BN¹¹⁺ at a bond length of 0.15: a two-sided bound from Temple's inequality, and the terms that raise the lower bound

An electron moves around two fixed nuclei on the z axis: A, of charge 7, at z = −0.075, and B, of charge 5, at z = 0.075. Its distances are a from A and b from B. E is the ground-state energy. In atomic units, without the constant Coulomb energy between A and B,
  H = −∇²/2 + V, with V = −7/a − 5/b.
The task is to bound E from both sides, without a basis set. Proved bounds are rounded outwards at each step, starting from unrounded values. The window and the final percentages come from the printed energies, and a number after “at most” is rounded up.

The configurations are |a − b| ≤ 0.15 ≤ a + b. Let c = (a² + b² − 0.0225)/(2ab), the cosine of the angle between the directions to A and B. The lowest state is unique and has no nodes, so it is a function of a and b. With Δ = ∇²,
  |∇a|² = 1, |∇b|² = 1, ∇a·∇b = c, Δa = 2/a, Δb = 2/b.

Let E₁ be the next level among states of this form, or the start of their continuum if there is none. On these states (H − E)(H − E₁) ≥ 0, as no level lies between. For a trial state with mean ⟨H⟩ < E₁ and variance σ² = ⟨H²⟩ − ⟨H⟩², that gives
  ⟨H⟩ − σ²/(E₁ − ⟨H⟩) ≤ E ≤ ⟨H⟩ (Temple's inequality).
E₁ may be replaced by a proved lower bound that is still above ⟨H⟩, but not by a variational estimate, which is too high. So first bound E₁ from below.

Give the nuclei shares κ₁ and κ₂ of the kinetic energy, with κ₁ + κ₂ = 1. The two parts are hydrogen-like, with levels −49/(2κ₁n²) and −25/(2κ₂n²) for n ≥ 1. At the best split, these add up to −(7/n₁ + 5/n₂)²/2. By Weyl's inequality, n₁ = n₂ = 1 bounds the lowest level, and n₁ = 2, n₂ = 1 the second. This proves E₁ ≥ −36.125.

That argument ignores how much the two nuclei's lowest orbitals overlap. The Birman–Schwinger principle uses it. Let T = (k² − ∇²)/2. The eigenvalues of T⁻¹(1/a) are 1/(kn) for n ≥ 1, and the largest belongs to the Sturmian exp(−ka). So in the inner product ⟨f|T|g⟩,
  kT⁻¹(7/a + 5/b) ≤ 6 + (7Π₁ + 5Π₂)/2,
where Π₁ and Π₂ project on the two nuclei's Sturmians. Their overlap is O = (1 + w) exp(−w), with w = 0.15k, so the second largest eigenvalue of 7Π₁ + 5Π₂ is Λ = 6 − √(1 + 35O²). At most one level lies below −k²/2 if 6 + Λ/2 ≤ k. Iterate, working from unrounded values and rounding k up:
  k | O | Λ | 6 + Λ/2
  8.5 | 0.6357 | 2.1084 | 7.0542
  7.06 | 0.7141 | 1.6588 | 6.8294
  6.83 | 0.7267 | 1.5857 | 6.7929
  6.8 | 0.7284 | 1.5762 | 6.7881
  6.79 | 0.7290 | 1.5730 | 6.7865
The condition holds at k = 6.79, which proves E₁ ≥ −23.1.

The better of these is E₁ ≥ −23.1. Now take ψ = P exp(−S). For any function g,
  H(g exp(−S)) = (Wg + ∇S·∇g − Δg/2) exp(−S), with W = V + ΔS/2 − |∇S|²/2.
The variance is the mean square of Hψ/ψ − ⟨H⟩, the deviation of the local energy. Each round shows how much of it lies in a few regions, but chooses its term by scanning a fixed list of 8 terms for P and 3 for S, with S limited to three terms in all. A constant in a denominator is tried at two values, and the better is used. Terms are ranked by the lower bound that they give. The best term, one of the next four, the one with the lowest ⟨H⟩ and a few drawn at random are shortlisted and optimized more thoroughly, and the best of them is kept. A large variational calculation, which is no part of the proof, is done first to set the regions and the constants, to measure gains and to judge when to stop.
The tables below are only computed. Those of the shortlists use unrounded values, and leave out near-ties with the best. For each state that is kept, P is optimized again after S is rounded, and ⟨H⟩ and σ² are enclosed by quadrature with rigorous error bounds.

Start with S = 6.4a + 3.6b and P = 1. The local energy is
  W = −0.6/a − 1.4/b − 26.96 − 23.04c,
so its mean and variance follow from those of its terms, which are shown rounded:
  term | mean | covariances with the terms so far
  1/a | 8.35328 | 59.49
  1/b | 7.07250 | 2.62, 34.09
  c | 0.542579 | −1.428, −1.244, 0.1950
Then ⟨H⟩ ≈ −54.374 and σ² ≤ 76.5. Temple's correction is at most 76.5/31.2 ≤ 2.46, which proves −56.84 ≤ E ≤ −54.37.

Round 1. Of four regions, which may overlap, those with the most variance are:
  region | probability | share of σ² | mean deviation there
  a < 0.06 | 7% | 22% | within ±0.5
  b < 0.08 | 9% | 53% | −5
  c < −0.2 | 9% | 36% | 12
With S = αa + βb, some shortlisted terms for P have these values of ∇S·∇g − Δg/2:
  g = b: −1/b + β + αc
  g = b²: −3 + 2βb + 2αbc
  g = 1/(0.1 + a): 1/(a(0.1 + a)²) − α/(0.1 + a)² − βc/(0.1 + a)² − 1/(0.1 + a)³
With all the parameters optimized again for each shortlisted term:
  term | its coefficient | ⟨H⟩ | σ² | lower bound
  (a − b)² in S | −4.3 | −54.5290 | 2.73 | −54.616
  b in P | no gain (meaning under about 1% of what is left to gain)
  b² in P | 9.8 | −53.7738 | 57.7 | −55.66
  1/(0.1 + a) in P | 0.038 | −54.1493 | 59.4 | −56.06
Keep (a − b)² in S. Rounded, S = 5.84a + 3.75b − 4.3(a − b)² and P = 1.
Then ⟨H⟩ ≈ −54.52957 and σ² ≤ 2.73. Temple's correction is at most 2.73/31.4 ≤ 0.0870, which proves −54.6166 ≤ E ≤ −54.5295.

Round 2. Of four regions, which may overlap, those with the most variance are:
  region | probability | share of σ² | mean deviation there
  a < 0.06 | 7% | 15% | −1.3
  b < 0.08 | 9% | 12% | −0.1
  a > 0.3 | 10% | 33% | 2.8
With S = αa + βb + γ(a − b)², some shortlisted terms for P have these values of ∇S·∇g − Δg/2:
  g = ab: −a/b − b/a − c + αb + βa + 2γa(a − b)(c − 1) + 2γb(1 − c)(a − b) + αac + βbc
  g = b²: −3 + 2βb + 4γb(a − b)(c − 1) + 2αbc
With all the parameters optimized again for each shortlisted term:
  term | its coefficient | ⟨H⟩ | σ² | lower bound
  ab in P | −1.3 | −54.55736 | 0.934 | −54.5871
  b² in P | −1.1 | −54.54256 | 1.53 | −54.5912
Keep ab in P. Rounded, S = 5.72a + 3.62b − 3.9(a − b)² and P = 1 − 1.3ab.
Then ⟨H⟩ ≈ −54.55597 and σ² ≤ 0.982. Temple's correction is at most 0.982/31.4 ≤ 0.0313, which proves −54.5873 ≤ E ≤ −54.5559.

Round 3. Of four regions, which may overlap, those with the most variance are:
  region | probability | share of σ² | mean deviation there
  b < 0.08 | 9% | 20% | 0.4
  a > 0.3 | 9% | 45% | −0.9
  c < −0.2 | 8% | 20% | 0.9
With S = αa + βb + γ(a − b)², some shortlisted terms for P have these values of ∇S·∇g − Δg/2:
  g = 1/(0.1 + a): 1/(a(0.1 + a)²) − α/(0.1 + a)² + 2γ(a − b)(c − 1)/(0.1 + a)² − βc/(0.1 + a)² − 1/(0.1 + a)³
  g = b: −1/b + β + 2γ(a − b)(c − 1) + αc
  g = a: −1/a + α + 2γ(1 − c)(a − b) + βc
With all the parameters optimized again for each shortlisted term:
  term | its coefficient | ⟨H⟩ | σ² | lower bound
  1/(0.1 + a) in P | −0.0032 | −54.56220 | 0.534 | −54.5792
  b in P | 1.2 | −54.55953 | 0.649 | −54.5802
  a in P | 1.3 | −54.56361 | 0.574 | −54.5818
  b² in P | no gain
Keep 1/(0.1 + a) in P, although a in P gives a lower ⟨H⟩. Rounded, S = 5.9a + 3.6b − 4.2(a − b)² and P = 1 − ab − 0.003/(0.1 + a).
Then ⟨H⟩ ≈ −54.56256 and σ² ≤ 0.529. Temple's correction is at most 0.529/31.4 ≤ 0.0169, which proves −54.5795 ≤ E ≤ −54.5625.

Round 4. Of four regions, which may overlap, those with the most variance are:
  region | probability | share of σ² | mean deviation there
  b < 0.08 | 9% | 32% | 0.1
  a > 0.3 | 9% | 32% | −0.6
  c < −0.2 | 8% | 23% | 0.7
With S = αa + βb + γ(a − b)², some shortlisted terms for P have these values of ∇S·∇g − Δg/2:
  g = a²: −3 + 2αa + 4γa(1 − c)(a − b) + 2βac
With all the parameters optimized again for each shortlisted term:
  term | its coefficient | ⟨H⟩ | σ² | lower bound
  b in P | 1.4 | −54.56487 | 0.258 | −54.5731
  a² in P | 1.0 | −54.55896 | 0.556 | −54.5766
  b² in P | −1.1 | −54.55705 | 0.596 | −54.5760
Keep b in P. Rounded, S = 5.86a + 5b − 4.53(a − b)² and P = 1 − 0.85ab − 0.004/(0.1 + a) + 1.48b.
Then ⟨H⟩ ≈ −54.564361 and σ² ≤ 0.276. Temple's correction is at most 0.276/31.4 ≤ 0.00879, which proves −54.57316 ≤ E ≤ −54.56436.

Round 5. Of four regions, which may overlap, those with the most variance are:
  region | probability | share of σ² | mean deviation there
  b < 0.08 | 9% | 21% | 0.45
  a > 0.3 | 9% | 20% | −0.28
  c < −0.2 | 8% | 24% | 0.35
With S = αa + βb + γ(a − b)², some shortlisted terms for P have these values of ∇S·∇g − Δg/2:
  g = (a + b)²: −2(a + b)/a − 2(a + b)/b − 2(1 + c) + 2α(1 + c)(a + b) + 2β(1 + c)(a + b)
  g = 1/(0.3 + a): 1/(a(0.3 + a)²) − α/(0.3 + a)² + 2γ(a − b)(c − 1)/(0.3 + a)² − βc/(0.3 + a)² − 1/(0.3 + a)³
With all the parameters optimized again for each shortlisted term:
  term | its coefficient | ⟨H⟩ | σ² | lower bound
  b² in P | 2.7 | −54.565186 | 0.182 | −54.57098
  (a + b)² in P | 1.9 | −54.565310 | 0.135 | −54.56959
  1/(0.3 + a) in P | no gain
  a in P | 0.23 | −54.565069 | 0.249 | −54.57298
  b(a − b)² in P | −2.4 | −54.565148 | 0.152 | −54.56997
Keep (a + b)² in P. Rounded, S = 5.87a + 5b − 2.8(a − b)² and P = 1 − 8.6ab − 0.0038/(0.1 + a) + 1.54b + 1.93(a + b)².
Then ⟨H⟩ ≈ −54.564981 and σ² ≤ 0.146. Temple's correction is at most 0.146/31.4 ≤ 0.00465, which proves −54.56964 ≤ E ≤ −54.56498.
In one more round, the best term closes less than a fifth of the gap from the last table's best bound to the large calculation's E, so stop here.

The window is 0.0047 wide, at most 8.6×10⁻⁵ of the binding energy below the continuum at 0. The large variational calculation gives E ≈ −54.56744 and E₁ ≤ −19.4 (computed). So 47% of the window lies below E, and a better bound on E₁ could cut Temple's correction by at most 11%.